Barta bounds for the odd (1,0) level of charges 1 and 1 in a plane at R = 3

An electron in ℝ² has H = −½Δ − 1/r_A − 1/r_B in atomic units, with A and B fixed 3 apart. With ξ = (r_A+r_B)/3 and η = (r_B−r_A)/3, the odd (1,0) state is y f(ξ)g(η), y being the coordinate across the axis, where f has one node and g has no node. We enclose its energy E without any integral.

Bounds are rounded outwards (lower ones down, upper ones up). Gaps come from the printed bounds.

For E = −(2/9)p², 2r_Ar_B(H−E) acts on fg as the sum of
X = −(ξ²−1)∂² − 3ξ∂ + p²(ξ²−1) − 6ξ and Y = −(1−η²)∂² + 3η∂ + p²(1−η²).
X's second eigenvalue α and Y's lowest β grow with p and cancel at this level, so α + β ≥ 0 at some p proves E ≥ −(2/9)p². Barta's inequality, applied between the nodes, keeps them within the ranges of Xf/f and Yg/g for trial functions with the right numbers of nodes. These ratios have poles unless Xf and Yg vanish at the nodes.

From below, take p = 1.045, t = (ξ−1)/(ξ+1) in [0,1), and f = (ξ+1)^(1.371) e^(−1.045ξ)h(t). Then Xf/f has the term (2.09×2.871 − 6)ξ ≥ 0.00039, and the rest is −4.9219 − 2.5651t − [t(1−t)²h″ + (1.5 − 3.438t − 2.242t²)h′]/h. Put h = (t−0.3571)exp(∫v dt) with v ≈ 0.0461, which makes Xf vanish at 0.3571. That makes the rest
−0.7905 − 0.0153t + 0.0154t² − 0.0021t³,
whose turning and end values are −0.7905 at t = 0, −0.7946 at 0.56 and −0.7925 at 1. Adding the ξ term's 0.00039, α ≥ −0.795.
Put g = exp(∫v dη) with v = 0.282η. Then Yg/g = 1.0920 − 1.0920η² − (1−η²)(0.282 + 0.0795η²) + 3η(0.282η)
= 0.8100 − 0.0435η² + 0.0795η⁴,
whose turning and end values are 0.8100 at η = 0, 0.8041 at ±0.52 and 0.8460 at ±1. So β ≥ 0.804, α + β ≥ 0.009, and E ≥ −(2/9)(1.045)² ≥ −0.24268. Here and below, coefficients are shown rounded, but each step and value uses the exact ones.

From above, take p = 1.042, and f = (ξ+1)^(1.379) e^(−1.042ξ)h(t). Then Xf/f has the term (2.084×2.879 − 6)ξ ≤ −0.000164, and the rest is −4.9423 − 2.5911t − [t(1−t)²h″ + (1.5 − 3.41t − 2.258t²)h′]/h. Put h = (t−0.3588)exp(∫v dt) with v ≈ 0.0481, which makes Xf vanish at 0.3588. That makes the rest
−0.8339 − 0.0134t + 0.0170t² − 0.0023t³,
whose turning and end values are −0.8339 at t = 0, −0.8367 at 0.43 and −0.8326 at 1. Adding the ξ term's −0.000164, α ≤ −0.832.
Put g = exp(∫v dη) with v = 0.271η. Then Yg/g = 1.0858 − 1.0858η² − (1−η²)(0.271 + 0.0734η²) + 3η(0.271η)
= 0.8148 − 0.0752η² + 0.0734η⁴,
whose turning and end values are 0.8148 at η = 0, 0.7955 at ±0.72 and 0.8130 at ±1. So β ≤ 0.815, α + β ≤ −0.017, and E ≤ −(2/9)(1.042)² ≤ −0.24128.

At p = 1.045, α's floor −0.795 becomes −1.61 with the node 0.3571 at 0.3471 and −1.17 with the node 0.3571 at 0.3671. At p = 1.045, β's floor 0.804 becomes 0.00 without the coefficient 0.282. Without (ξ+1)^(1.371), Xf/f would fall like −2.865ξ and give no bound.

Tuning p, the nodes and the polynomials in the two exponents, of the listed degrees in t and η, gives these bounds on E. It starts from a fit to the finite-difference results below. The slack is how far the floors lie under α and β at the true p.
degrees | lower | upper | gap/(−E) | slack under α, β | time
1, 0 | −0.270 | −0.234 | 15% | 0.0008, 0.8 | 40 ms
1, 2 | −0.24236 | −0.24184 | 0.21% | 0.0008, 0.005 | 40 ms
2, 4 | −0.242186 | −0.242175 | 0.0045% | 3×10⁻⁵, 0.0002 | 40 ms
2, 6 | −0.2421804 | −0.2421788 | 0.00066% | 3×10⁻⁵, 3×10⁻⁶ | 50 ms
3, 8 | −0.242179382 | −0.242179366 | 6.6×10⁻⁶% | <10⁻⁶, <10⁻⁶ | 60 ms

Finite differences, uncertified, give E ≈ −0.242179 and α = −β ≈ −0.8078, with f vanishing at t ≈ 0.358. At degree 2, the best Yg/g touches its floor at ±0.53 (weight 1.00), the weights being the Lagrange multipliers of the search for the highest floor. As a distribution these have ⟨η²⟩ = 0.28, against the true 0.27.